Stark shift of silanol at 50 kV/cm

Treat silanol (SMILES O[SiH3]) as a rigid rotor with principal axes a, b and c, ignoring nuclear spin. Its calculated dipole (B3LYP/def2-SVPD) is 1.32 D along the b axis. With no angular momentum about the field, a state is a function of the field's direction n = (x, y, z) in the frame (a, b, c). In GHz, with its rounded rotational constants, a coupling of 0.5034 per D·kV/cm and L = −i n×∇ on the unit sphere,

H = 76.52 L_x² + 13.52 L_y² + 13.26 L_z² − 33.2y.

Bound its lowest eigenvalue E, and how well 50 kV/cm orients the dipole. All claims are about this model, not about experiment.

Bounds, including derived ones and any figure marked "at least", are rounded outwards (lower ones down, upper ones up). Gaps and percentages come from the printed bounds.

The field term alone gives E ≥ −33.2. To use the kinetic energy, take Barta's bound E ≥ min Hψ/ψ with ψ = exp(k·n). The linear part of this local energy is (89.78k_y − 33.2)y, when k_x = k_z = 0, and the rest is −76.52(n×k)_x² − 13.52(n×k)_y² − 13.26(n×k)_z². Cancelling the linear part, with k ≈ (0, 0.37, 0), proves E ≥ −10.47. The better choice k = (0, 0.3, 0) has

Hψ/ψ ≈ −6.266y − 1.193x² − 6.887z².

Add 6.89(x² + y² + z² − 1), which is zero, and complete the squares:

5.697x² + 6.89(y − 0.4547)² + 0.0032z² − 8.315.

Done in exact fractions, this gives E ≥ −8.32.

From above, k = (0, 0.36, 0) has |⟨n⟩| = coth 2|k| − 1/(2|k|) = 0.232095, with |k| = 0.360000, and energy (0.232095/0.360000)(44.89·0.36² − 33.2·0.36). Hence E ≤ −3.954.

For a convergent ladder, keep the spherical harmonics up to J, and within the rest replace the field term by its minimum, −33.2. That lowers H and leaves only shell J + 1 coupled; higher shells lie above 13.26(J + 2)(J + 3) − 33.2. At J = 0 the coupled levels solve E = −33.2²/[3(56.58 − E)], the rest of shell 1 lies at −6.42 and 56.84, and the bound is the least of all these.

J | lower | Ritz (upper) | gap/|E| | time
0 | −6.5 | 0 | 163% | 4 ms
1 | −4.011 | −3.921 | 2.3% | 4 ms
2 | −3.98408 | −3.98350 | 0.015% | 6 ms
3 | −3.9839952 | −3.9839936 | 4.0×10⁻⁵% | 6 ms
4 | −3.9839950 | −3.9839949 | 2.5×10⁻⁶% | 7 ms

So the exponentials miss E by 109% from below and 0.75% from above, and the ladder passes them at J = 0 and J = 2. Second-order perturbation theory, −(33.2²/89.78)/3 = −4.092, is too low by at least 0.10. Harmonic libration about the field, with quanta 29.67 and 71.28, gives half their sum less 33.2, or 17.275, too high by at least 21.

E is concave in the field, and its slope against the relative field is −33.2⟨cos⟩, for the angle between dipole and field. At 49.5 and 50.5 kV/cm it is at least −3.90672 and −4.06198, against at most −3.98399 midway. So (−3.90672 + 3.98399)/0.01 ≤ 33.2⟨cos⟩ ≤ (−3.98399 + 4.06198)/0.01, and for silanol ⟨cos⟩ lies in [0.2327, 0.2350]. The next eigenvalue of this H, 26.78 above E without a field, lies in [24.89699, 24.89700] by the last row's matrices, which is 28.8809 to 28.8810 above it.

Gaps and ratios use the printed bounds unless stated. Intermediate decimals and uncertified values are each rounded from full precision, but the libration estimate uses the printed ones. The comparisons with E use the table's best bounds, which are tighter than the worked exponentials'.